One electron on the bare nuclei of CH₂FNO₂ (SMILES O=[N+]([O-])CF)

The 7 nuclei of CH₂FNO₂ are fixed by this idealized Z-matrix, in bohr and degrees:
O1
N2 O1 2.34
O3 N2 2.34 O1 125.4
C4 N2 2.83 O1 117.3 O3 −179
F5 C4 2.57 N2 104.8 O1 −91
H6 C4 2.06 N2 109.3 O1 151
H7 C4 2.06 N2 109.3 O1 28
One nonrelativistic electron in ℝ³ has H = −½Δ − Σ Zᵢ/rᵢ in atomic units. We enclose the deepest levels of this ion, CH₂FNO₂³⁹⁺.

Bounds are rounded outwards (lower ones down, upper ones up). Percentages come from the printed numbers.

Near a nucleus Z, the other 6 attract by Φ + U₁ + U₂ + …, where the multipole Uₗ has the angular mean square (Mₗrˡ)²/(2l+1), so M₁ is the field. Its 1s level should be near e = −Z²/2 − Φ. Distances are shown rounded, but all sums use them unrounded.
O1: Φ = 7/2.34 + 8/4.16 + 6/4.42 + 9/5.61 + 1/6.02 + 1/4.69 ≈ 8.256, so e ≈ −40.256. The fields, 1.3 from N2, 0.46 from O3, 0.31 from C4, 0.29 from F5 and 2 more, combine to M₁ = 2.20; M₂ = 0.676 and M₃ = 0.246.
N2: Φ = 2×8/2.34 + 6/2.83 + 9/4.28 + 2×1/4.01 ≈ 11.558, so e ≈ −36.058. The fields, 1.5 from O1, 1.5 from O3, 0.75 from C4, 0.49 from F5 and 2 more, combine to M₁ = 0.249; M₂ = 0.836 and M₃ = 0.514.
O3: Φ = 8/4.16 + 7/2.34 + 6/4.42 + 9/5.59 + 1/4.69 + 1/6.02 ≈ 8.261, so e ≈ −40.261. The fields, 1.3 from N2, 0.46 from O1, 0.31 from C4, 0.29 from F5 and 2 more, combine to M₁ = 2.20; M₂ = 0.676 and M₃ = 0.246.
C4: Φ = 2×8/4.42 + 7/2.83 + 9/2.57 + 2×1/2.06 ≈ 10.564, so e ≈ −28.564. The fields, 1.4 from F5, 0.87 from N2, 0.41 from O3, 0.41 from O1 and 2 more, combine to M₁ = 1.55; M₂ = 0.371 and M₃ = 0.343.
F5: Φ = 8/5.61 + 7/4.28 + 8/5.59 + 6/2.57 + 1/3.81 + 1/3.83 ≈ 7.350, so e ≈ −47.850. The fields, 0.91 from C4, 0.38 from N2, 0.26 from O3, 0.25 from O1 and 2 more, combine to M₁ = 1.74; M₂ = 0.444 and M₃ = 0.138.

Cutting space into disjoint balls and their exterior, with Neumann conditions, lowers every level. For a nucleus alone in a ball of radius d, the slopes of hydrogen's regular s and p solutions at Zd give floors, in units of Z²: F (d = 1.2) has its first two levels above −0.501×81 and −0.136×81; O (d = 0.7) has its first two levels above −0.503×64 and −0.181×64; N (d = 0.8) has its first two levels above −0.503×49 and −0.181×49; C (d = 0.9) has its first two levels above −0.504×36 and −0.183×36; H (d = 0.6) has no level under −2.557. In N2's ball the others attract by at most Σ Z/(distance − 0.8) ≈ 2×8/1.54 + 6/2.03 + 9/3.48 + 2×1/3.21, which rounds up to 16.6. The exterior's potential is harmonic, so it is lowest on some ball's surface. For each ball, here are that attraction, the floors under its first two levels, and the floor under the potential on its surface.
ball | others | first | second | surface
O1, O3 | 10.5 | −42.7 | −22.1 | −22.0
N2 | 16.6 | −41.3 | −25.5 | −25.4
C4 | 15.3 | −33.5 | −21.9 | −22.0
F5 | 11.1 | −51.7 | −22.2 | −18.6
H6 (the worst H) | 12.8 | −15.4 | – | −14.5
So at most 5 levels lie under ρ = −25.5, set by N2's second level, and the ground energy is at least −51.7, against −800 for the united atom.

With that count, Temple's lower bound lies about σ²/(−25.5 − e) under the energy of a trial function with variance σ². A plain 1s has σ² ≈ M₁²/Z² + 9M₂²/2Z⁴ + 45M₃²/Z⁶. The factor 1 + Σ Uₗ(1/(lZ²) + r/((l+1)Z)), over l ≤ L, cancels those multipoles and gains about 9M₁²/4Z⁴ + 15M₂²/2Z⁶ + 525M₃²/8Z⁸.
O1: σ² ≈ 2.20²/64 + 0.676²/910 + 0.246²/5825 ≈ 0.076, and with every remainder bounded it is at most 0.077, costing 0.077/14.8 = 0.0052. Polarizing gains 0.0027 + 1.3×10⁻⁵ + 2.4×10⁻⁷, and leaves σ² ≤ 0.00079, 7.4×10⁻⁵, 5.8×10⁻⁵ for L = 1, 2, 3.
N2: σ² ≈ 0.249²/49 + 0.836²/534 + 0.514²/2614 ≈ 0.0027, and with every remainder bounded it is at most 0.0028, costing 0.0028/10.6 = 0.00026. Polarizing gains 5.8×10⁻⁵ + 4.5×10⁻⁵ + 3.0×10⁻⁶, and leaves σ² ≤ 0.0015, 0.00012, 6.1×10⁻⁶ for L = 1, 2, 3.
O3: σ² ≈ 2.20²/64 + 0.676²/910 + 0.246²/5825 ≈ 0.076, and with every remainder bounded it is at most 0.077, costing 0.077/14.8 = 0.0052. Polarizing gains 0.0027 + 1.3×10⁻⁵ + 2.4×10⁻⁷, and leaves σ² ≤ 0.00079, 7.4×10⁻⁵, 5.8×10⁻⁵ for L = 1, 2, 3.
C4: σ² ≈ 1.55²/36 + 0.371²/288 + 0.343²/1037 ≈ 0.067, and with every remainder bounded it is at most 0.068, costing 0.068/3.06 = 0.022. Polarizing gains 0.0042 + 2.2×10⁻⁵ + 4.6×10⁻⁶, and leaves σ² ≤ 0.00085, 0.00033, 0.00018 for L = 1, 2, 3.
F5: σ² ≈ 1.74²/81 + 0.444²/1458 + 0.138²/11810 ≈ 0.038, and with every remainder bounded it is at most 0.038, costing 0.038/22.4 = 0.0017. Polarizing gains 0.0010 + 2.8×10⁻⁶ + 2.9×10⁻⁸, and leaves σ² ≤ 0.00019, 1.1×10⁻⁵, 8.2×10⁻⁶ for L = 1, 2, 3.

Lehmann's method treats the 5 functions together: if (H−λ)(H−ρ) is negative on the span of m of them, m levels lie between λ and ρ. Terms between sites are bounded by Cauchy–Schwarz. This and Ritz's upper bounds take 0.5 s of interval arithmetic. The table has each level's enclosure without polarization, its widths before rounding as L grows, and the best enclosure.
level | near | L=0 | widths at L=1, 2, 3 | best | width/Φ
1 | F5 | [−47.8521, −47.8503] | 8×10⁻⁶, 4×10⁻⁷, 3×10⁻⁷ | [−47.8514197, −47.8514193] | 5×10⁻⁶%
2 | O3 | [−40.2660, −40.2607] | 5×10⁻⁵, 5×10⁻⁶, 3×10⁻⁶ | [−40.263448, −40.263444] | 5×10⁻⁵%
3 | O1 | [−40.2609, −40.2556] | 5×10⁻⁵, 5×10⁻⁶, 3×10⁻⁶ | [−40.258376, −40.258371] | 6×10⁻⁵%
4 | N2 | [−36.05853, −36.05826] | 0.0001, 1×10⁻⁵, 6×10⁻⁷ | [−36.0583669, −36.0583662] | 6×10⁻⁶%
5 | C4 | [−28.587, −28.564] | 0.0003, 0.0001, 5×10⁻⁵ | [−28.56846, −28.56840] | 0.0006%

Only the rounding of the Z-matrix makes Φ differ within {O1, O3}, which symmetry would make equivalent. To more digits C4's e is in [−28.5641992, −28.5641991], so level 5 lies between 0.00420 and 0.00427 below it. The balls' −51.7 was 8.0% too low.